Closed-walk bounds for the Γ-matrix Kitaev model on a bond-depleted checkerboard lattice, K = (2, 3)

Spins 3/2, each with five anticommuting Hermitian matrices Γ that square to 1, sit on an infinite checkerboard lattice with 1/3 of its bonds removed. Its 2D cell has four sites (A1 to A4), and A4(−1,0) is A4 shifted by (−1,0) cells. Each cell's eight bonds form two symmetry classes:
class 1, K₁ = 2: A1–A2, A1–A3, A2–A4, A3–A4 (making squares)
class 2, K₂ = 3: A1–A4(−1,0), A1–A4(0,1), A2–A3(−1,0), A2–A3(0,−1) (making chains)
A site uses a different Γ for each of its bonds in H = Σ K ΓᵢΓⱼ. Bound the ground-state energy per site, e, without assuming a flux sector.

Bounds are rounded outwards (lower ones down, upper ones up), and any percentage after “over” down. Gaps come from the printed bounds.

Kitaev's mapping turns H into free Majorana fermions with conserved bond signs uᵢⱼ = −uⱼᵢ = ±1. For the best signs, e = −⟨|ε|⟩/2, averaged over the eigenvalues ε of Mᵢⱼ = iKuᵢⱼ. Row sums show |ε| ≤ 10. The moments μₙ = ⟨εⁿ⟩ count closed walks, and odd loops cancel against their reverses. Let w₁, w₂, w₃ be the mean product of iu around these loops, from −1 (π flux) to 1:
w₁: A1–A2–A3(−1,0)–A4(−1,0), two squares a cell
w₂: A1–A2–A4–A3, one square a cell
w₃: A1–A3–A4–A2–A3(−1,0)–A4(−1,0), four hexagons a cell
With ΣK² = 26 at A1,
  μ₂ = 26
  μ₄ = 1158 + 144w₁ + 32w₂
  μ₆ = 60788 + 16848w₁ + 4224w₂ + 1728w₃
  μ₈ = 3473478 + 1515168w₁ + 410624w₂ + 290304w₃ + 253440v
where −1 ≤ v ≤ 1 averages the 46 further loops a cell that 8 steps can trace.

Cauchy–Schwarz gives e ≥ −√μ₂/2 ≥ −2.5496. An even polynomial that touches t = |ε| from above at 3 and 7 uses more:
  53361 + 9223t² − 137t⁴ + t⁶ − 42000t = (t − 3)²(t − 7)²(121 + 20t + t²) ≥ 0.
Averaging gives 42000⟨|ε|⟩ ≤ 195301 − 2880w₁ − 160w₂ + 1728w₃, which is at most 200069, at w₁ = −1, w₂ = −1 and w₃ = 1. So e ≥ −200069/84000 > −2.3818.

For a trial sector, take u = 1 along each bond as listed, but −1 on A1–A3, repeated in every cell. Then w₁ = −1, w₂ = −1 and w₃ = 1, and this sector has μ₄ = 982 and μ₆ = 41444. Hölder's inequality gives e ≤ −√(μ₂³/μ₄)/2 ≤ −2.1153, and polynomials under |ε| of degree 8, 12 and 60 give −2.2726, −2.3200 and −2.3509. An uncertified band sum is −2.3510.

Any even polynomial above |ε| on [0, 10] bounds e from below once every loop is given its worst flux. A linear program picks one of each degree, and Sturm's theorem checks it. The last two columns describe the uncertified optimum, and like the gap they use the loop relations.
degree | loop types | e ≥ | with loop relations | relative gap to −2.3509 | touches at t | w₁, w₂, w₃
2 | 0 | −2.5496 | −2.5496 | 8.5% | 5.1 | –
4 | 2 | −2.4789 | −2.4789 | 5.4% | 4.7, 10.0 | −1, −1
6 | 3 | −2.3792 | −2.3780 | 1.2% | 2.9, 6.6 | −1, −1, 1
8 | 15 | −2.3792 | −2.3721 | 0.90% | 2.8, 6.5, 10.0 | −1, −1, 1
10 | 37 | −2.3792 | −2.3594 | 0.36% | 2.4, 5.8, 7.2 | −0.97, −0.97, 1
12 | 164 | −2.3792 | −2.3564 | 0.23% | 2.2, 5.0, 6.8, 10.0 | −1, −1, 1
Loops of types 1 and 2 merge into one of type 3, whose sign is their product. That relation requires −w₁ + w₂ + w₃ ≤ 1. Without the relations, the optimum at degree 6 has w₁ = −1, w₂ = −0.31 and w₃ = 1, which makes the left side 1.69.

The best lower bound is the table's entry for degree 12 with loop relations, from a separate polynomial that isn't printed. So −2.3564 ≤ e ≤ −2.3509. At degree 12 with the loop relations, w₁ ≥ −0.83 would force e ≥ −2.3504, so over 91% of those squares have π flux; and w₂ ≥ −0.71 would force e ≥ −2.3508, so over 85% of those squares have π flux; and w₃ ≤ 0.77 would force e ≥ −2.3508, so over 88% of those hexagons have zero flux.